Weighted clusters for the spin-1/2 Heisenberg model on the bilayer square lattice, J = (0.3, 1)

Spins 1/2 sit on the infinite bilayer square lattice. Its 2D cell has two sites (A1, A2), and A1(1,0) is A1 shifted by (1,0) cells. Each cell's five bonds form two symmetry classes:
class 1, J₁ = 0.3: A1–A1(1,0), A1–A1(0,1), A2–A2(1,0), A2–A2(0,1) (in a layer, making separate nets)
class 2, J₂ = 1: A1–A2 (rungs, making dimers)
H = Σ J Sᵢ·Sⱼ counts each bond once, with ħ = 1. Bound the ground-state energy per site, e.

Bounds are rounded outwards (lower ones down, upper ones up). Unless stated otherwise, gaps and percentages come from the printed numbers.

Let c₁, c₂ be the means of ⟨S·S⟩ over each class. Then e = 0.6 c₁ + 0.5 c₂. Adding angular momenta shows c₁ + c₂ ≥ −1 on a two-arm star (A1, A2, A1(1,0)) and 2c₁ + c₂ ≥ −5/4 on a three-arm star (A1, A2, A1(1,0), A1(−1,0)). Multiplying by 0.4 and 0.1 and summing gives e ≥ −0.5250.

Any state bounds e from above. These repeat a unit along the given cell vectors, perhaps with commuting or disjoint gates on top, so that interval arithmetic can evaluate them on the infinite lattice.
optimized unit | repeated by | e ≤
four unentangled spins | (1,1) (1,−1) | −0.275 + 10⁻⁶
four spins with 10 commuting gates exp(−iθSᶻSᶻ), one a bond, in local axes | (1,1) (1,−1) | −0.3871
one 16-site cluster | (2,2) (2,−2) | −0.3994
one 16-site cluster joined by four 4-site gates | (2,2) (2,−2) | −0.4055

For Anderson's cluster bound, spread one cell's total couplings, 1.2 for c₁ and 1 for c₂, over the matching terms in a cluster, to make an operator W. Averaged over its symmetry copies, ⟨W⟩ = 2e in the ground state, so e ≥ λ/2 for its lowest eigenvalue λ. The weights can be tuned, and other terms added with weights that cancel over equivalent places, since neither changes that average. These are six of 43 clusters tried with tuned weights, each the best trade-off of bound and simplicity in its size range, except III, picked as a weaker contrast:
I, A1 with four of its five neighbours: A1, A1(−1,0), A1(0,1), A1(0,−1), A2
II, a square with four of its twelve neighbours: A1, A2, A2(1,0), A1(1,0), A1(−1,0), A2(−1,0), A1(0,1), A1(0,−1)
III, a class-1 square with four of its twelve neighbours: A1, A1(1,0), A1(1,1), A1(0,1), A2, A2(1,0), A2(0,1), A2(1,1)
IV, a square with seven of its twelve neighbours: A1, A2, A2(1,0), A1(1,0), A1(−1,0), A2(−1,0), A1(0,1), A1(0,−1), A2(0,1), A2(0,−1), A2(2,0)
V, a class-1 bond with its eight neighbours and three further sites: A1, A1(1,0), A2, A2(1,0), A1(0,1), A1(0,−1), A1(1,1), A1(1,−1), A1(−1,0), A1(2,0), A2(−1,0), A2(0,1), A2(0,−1)
VI, a square with its twelve neighbours: A1, A2, A2(1,0), A1(1,0), A1(−1,0), A2(−1,0), A1(2,0), A2(2,0), A1(0,1), A1(0,−1), A2(0,1), A2(0,−1), A1(1,1), A1(1,−1), A2(1,1), A2(1,−1)

The table has certified lower bounds on e, with the number of free weights in brackets. The gap is from a row's best bound to the best trial state's energy, relative to that energy's magnitude, 0.4055.
cluster | sites | bonds by class | equal weights | tuned weights | added pair terms | added four-site terms | gap | seconds
I | 5 | 3+1 | −0.4534 | −0.4534 (1) | −0.4534 (2) | −0.4534 (3) | 12% | <0.1
II | 8 | 6+3 | −0.4606 | −0.4352 (3) | −0.4325 (7) | −0.4325 (26) | 6.7% | 0.3
III | 8 | 8+4 | −0.4604 | none free | none free | none free | 14% | 0.1
IV | 11 | 9+5 | −0.4597 | −0.4306 (9) | −0.4282 (28) | not run | 5.6% | 0.5
V | 13 | 13+5 | −0.4451 | −0.4270 (11) | −0.4216 (40) | not run | 4.0% | 3
VI | 16 | 18+8 | −0.4464 | −0.4245 (5) | −0.4216 (14) | not run | 4.0% | 9
On V, tuned weights close 46% of the gap from −0.4451 and added pair terms 14%. The 5 sites of I beat the 8 of III by 0.007.

Number the sites of V from 1 to 13. Each row's terms share its weight evenly.
for | terms | equal weight | mean in a ground state of that W | tuned weight
c₁ | 1–2 | 6/65 | −0.208 | 0.2
c₁ | 1–5, 1–6 | 12/65 | −0.211 | 0.26
c₁ | 1–9 | 6/65 | −0.198 | 0.12
c₁ | 2–7, 2–8 | 12/65 | −0.273 | 0.1
c₁ | 2–10 | 6/65 | −0.275 | 0.06
c₁ | 3–4 | 6/65 | −0.240 | 0.12
c₁ | 3–11 | 6/65 | −0.194 | 0.1
c₁ | 3–12, 3–13 | 12/65 | −0.222 | 0.21
c₁ | 5–7, 6–8 | 12/65 | −0.251 | 0.03
c₂ | 1–3 | 0.2 | −0.544 | 0.65
c₂ | 2–4 | 0.2 | −0.537 | 0.2
c₂ | 5–12, 6–13 | 0.4 | −0.637 | 0.11
c₂ | 9–11 | 0.2 | −0.698 | 0.04
Equal weights let c₂ be −0.698 on 9–11 but −0.537 on the equivalent 2–4. Tuning gives these two terms the weights 0.040 and 0.20, and both means become −0.620 in a mixture of the tuned W's lowest states. For total Sᶻ = 1/2, 3/2, 5/2, 7/2, 9/2, W's lowest levels are −0.8540, −0.8540, −0.8083, −0.7401, −0.6484, and no other sector goes below the least of them. With these rounded weights, interval Cholesky factorization proves W ≥ −0.8540, so e ≥ −0.4270.

That optimum still tells apart operators that the lattice makes equivalent. Added terms equalize the sets (a) and (b) in turn, each the best of up to four tried, using ten of the 29 further free weights.
set | added terms | mean just before its turn | weight
(a) | S·S on 1–7, 1–8 | 0.103 | −0.197
(a) | S·S on 2–5, 2–6 | 0.127 | 0.042
(a) | S·S on 4–12, 4–13 | 0.130 | 0.041
(a) | S·S on 5–9, 6–9 | 0.161 | 0.026
(a) | S·S on 7–10, 8–10 | 0.248 | 0.029
(a) | S·S on 11–12, 11–13 | 0.162 | 0.059
(b) | S·S on 1–10 | 0.088 | −0.099
(b) | S·S on 2–9 | 0.128 | 0
(b) | S·S on 4–11 | 0.128 | 0.042
(b) | S·S on 5–6 | 0.161 | 0.015
(b) | S·S on 7–8 | 0.250 | 0.015
(b) | S·S on 12–13 | 0.161 | 0.027
The 13 earlier weights are now 0.153, 0.296, 0.151, 0.006, 0.003, 0.146, 0.147, 0.298, 0, 0.908, 0.029, 0.042, 0.021. With this rounding, W ≥ −0.8437, so e ≥ −0.4219, a gain of 0.0051. With unrounded weights, the two steps bring 52% and 48% of the gain. The table's −0.4216 comes from a separate certificate, with all 40 free weights tuned to seven decimals.

The best lower bound is the table's entry for V with added pair terms, whose certificate isn't printed. So −0.4216 ≤ e ≤ −0.4055, which is 0.1305 to 0.1466 below the unentangled state's −0.275. Quantum Monte Carlo on 968 sites at temperature 1/40 gives an uncertified −0.4142 ± 0.0001, 46% of the way from the lower bound to the upper.
uncertified mean | optimum of cluster V | best trial state | difference × coefficient in e
c₁ | −0.1811 | −0.1361 | 0.0270
c₂ | −0.6258 | −0.6478 | −0.0110
The last column adds up to 0.0160, which differs from cluster V's gap of 0.0161 owing to rounding.

Retuning cluster V, without added terms, at other values of J₁ gives these bounds, beside its uncertified means:
J₁ | e ≥ | c₁ | c₂
−0.3 | −0.4127 | 0.13 | −0.67
−0.1 | −0.3790 | 0.04 | −0.74
0.1 | −0.3795 | −0.05 | −0.74
0.5 | −0.5271 | −0.29 | −0.47
0.7 | −0.6514 | −0.33 | −0.39
1.1 | −0.9236 | −0.35 | −0.31
Used as a trial state at another J₁, the original ground state has energy e + (2c₁)(J₁ − 0.3), which can't be below that row's bound. Since e ≤ −0.4055, J₁ = 0.5 gives c₁ ≥ (−0.5271 + 0.4055)/0.4 ≥ −0.304 and J₁ = 0.1 gives c₁ ≤ (−0.3795 + 0.4055)/(−0.4) ≤ −0.065.